Whole electrons as constraints: hydrogen selenide (H₂Se) as the Se–H1 bond stretches, (6e, 5o)

The model geometry is C2v, with these bond lengths in Å: each Se–H 1.47. Angle: H1–Se–H2 91°. From there Se–H1 is set to r = 1.47, 2.9, 3.7 and 4.7 Å, the pieces moving rigidly. At each point H is the Coulomb Hamiltonian of 6 electrons in the 5 active orbitals of a ¹A′ CASSCF/cc-pVDZ solution, with 15 inner orbitals (11 a′, 4 a″) kept full. This finite model is defined by its integrals in double precision, and its lower bounds say nothing about the continuum.

The active orbitals are rotated to diagonalize their Löwdin population on one side of the bond, A (Se and H2), assigned to A if that exceeds ½, and made natural within each side. At 4.7 Å, A has orbitals 1, 2, 3 and 4 of these (Cs labels):
1 (a″): Se 4pπ
2 (a′): σ(Se–H2); Se 4p 55%, H2 1s 43%
3 (a′): Se 4p
4 (a′): σ*(Se–H2); H2 1s 49%, Se 4p 41%
5 (a′): H1 1s

E(r) is H's lowest singlet eigenvalue, in millihartree (mEh) from −2401.005 hartree, and the stretching energy is E(4.7 Å) − E(1.47 Å). Do the density-matrix lower bounds share out fractions of an electron, and what does it buy to forbid that?

Energy bounds are rounded outwards (lower ones down, upper ones up). The gaps and percentages that follow come from the printed numbers, and are rounded up where marked ≤.

⟨H⟩ is linear in the one- and two-electron density matrices (the moments), so its minimum under conditions that every state obeys is a lower bound, here certified in interval arithmetic. The minimizing moments are called the optimum. With annihilators a, occupations n = a†a and their total N, ⟨B†B⟩ ≥ 0 for any linear combination B of monomials aa (D), a†a† (Q) or a†a (G). For aaa (T1) or a†aa (T2), the three-electron terms cancel in ⟨B†B + BB†⟩ ≥ 0. The moments are spin-invariant, and obey the sum rules ⟨X(N − 6)⟩ = ⟨XS_z⟩ = 0 for X = 1 or a†a.

A count K, meaning a sum of occupations with integer coefficients, has integer eigenvalues, so ⟨(K − j)(K − j − 1)⟩ ≥ 0 for every whole j. This cut is linear in the moments. It says that if ⟨K⟩ has the fractional part f, then K's variance is at least f(1 − f), where G only asks for 0.

Full CI gives a numerically exact trial state Ψ, and a stretching energy of 113.645 mEh. Each lower bound below is followed by its gap to the trial energy, as a share of that. N_A counts the active electrons on A, and is listed by its mean and variance (rounded and uncertified).
r | E ≤ | N_A in Ψ | E ≥ by DQG | its N_A | E ≥ by DQG+T1+T2 | its N_A
1.47 Å | 0.065 | 5.098, 0.380 | −0.814 (0.77%) | 5.098, 0.379 | 0.064 (≤ 0.00088%) | 5.098, 0.380
2.9 Å | 104.143 | 4.999, 0.054 | 102.767 (1.2%) | 4.997, 0.055 | 104.140 (0.0026%) | 4.999, 0.054
3.7 Å | 112.741 | 4.999, 0.006 | 111.733 (0.89%) | 4.998, 0.007 | 112.740 (≤ 0.00088%) | 4.999, 0.006
4.7 Å | 113.710 | 5.000, 0.000 | 112.910 (0.70%) | 5.000, 0.001 | 113.709 (≤ 0.00088%) | 5.000, 0.000
At 4.7 Å neither optimum clearly breaks the cut for N_A, but other counts can still be too sharp.

At 4.7 Å, Ψ has the leading weights |22101⟩ 0.984, |20121⟩ 0.014, |21111⟩ 0.0013, |02121⟩ 0.00029 (digits are occupations), and the mean occupations 2.00, 1.97, 1.00, 0.03, 1.00. The DQG optimum has 2.00, 1.97, 1.00, 0.03, 1.00. A search over coefficients 0 and ±1 now adds, one at a time, cuts that are violated by over 0.001 (n with no arrow counts both spins). Each line describes the optimum under the cuts above it, only the first few are shown, and a sum marked ≈ was taken before rounding. From DQG, each line's cut is the best of up to six tried.

From DQG, where E ≥ 112.910:
K = n₂↑ + n₃↑ + n₄↓ + n₅↑ − n₂↓ − n₃↓ − n₄↑ has the mean 0.5002 and the variance 0.2458, below 0.5002×0.4998 = 0.2500 (in Ψ, 0.5000 and 0.2534). Imposing ⟨K(K − 1)⟩ ≥ 0 gives E ≥ 112.917, with 0.9% of the gap closed.
K = n₁↑ + n₂↑ + n₄↓ + n₅↑ − n₁↓ − n₂↓ − n₄↑ has the mean 0.5002 and the variance 0.2490, below 0.5002×0.4998 = 0.2500 (in Ψ, 0.5000 and 0.2517). Imposing ⟨K(K − 1)⟩ ≥ 0 gives E ≥ 112.938, with 3.5% of the gap closed so far.

At 2.9 Å, the orbitals are 1 [Se 4pπ, a″], 2 [σ(Se–H2), a′], 3 [Se 4p, a′], 4 [σ*(Se–H2), a′] and 5 [H1 1s, a′], with the first 4 on A. Ψ has the leading weights |22101⟩ 0.931, |22002⟩ 0.027, |22200⟩ 0.026, |20121⟩ 0.014, and the mean occupations 2.00, 1.97, 1.00, 0.03, 1.00. The DQG optimum has 1.99, 1.97, 1.00, 0.03, 1.00.

From DQG, where E ≥ 102.767:
K = n₁↑ + n₂↓ + n₄↓ − n₁↓ − n₅↓ has the mean 0.4988 and the variance 0.2489, below 0.4988×0.5012 = 0.2500 (in Ψ, 0.4995 and 0.2519). Imposing ⟨K(K − 1)⟩ ≥ 0 gives E ≥ 102.785, with 1.3% of the gap closed.

The lower bounds after a few rounds of such cuts, with the share of each gap that the cut for N_A alone closes, and that all of them close (– if the search found none violated by over 0.001 at the start, or there was no gap):
r | DQG and cuts | N_A alone | all cuts | DQG+T1+T2 and cuts | N_A alone | all cuts
1.47 Å | −0.814 (0.77%) | – | – | 0.064 (≤ 0.00088%) | – | –
2.9 Å | 102.785 (1.2%) | – | 1.3% | 104.140 (0.0026%) | – | –
3.7 Å | 111.733 (0.89%) | – | – | 112.740 (≤ 0.00088%) | – | –
4.7 Å | 112.938 (0.68%) | – | 3.5% | 113.709 (≤ 0.00088%) | – | –

At 4.7 Å, DQG with cuts (0.7 s, the whole search included) is still looser than DQG+T1+T2 without (0.3 s). In this orbital space the stretching energy is at least 112.910 − 0.065 = 112.845 mEh by DQG, and at least 113.709 − 0.065 = 113.644 by DQG+T1+T2.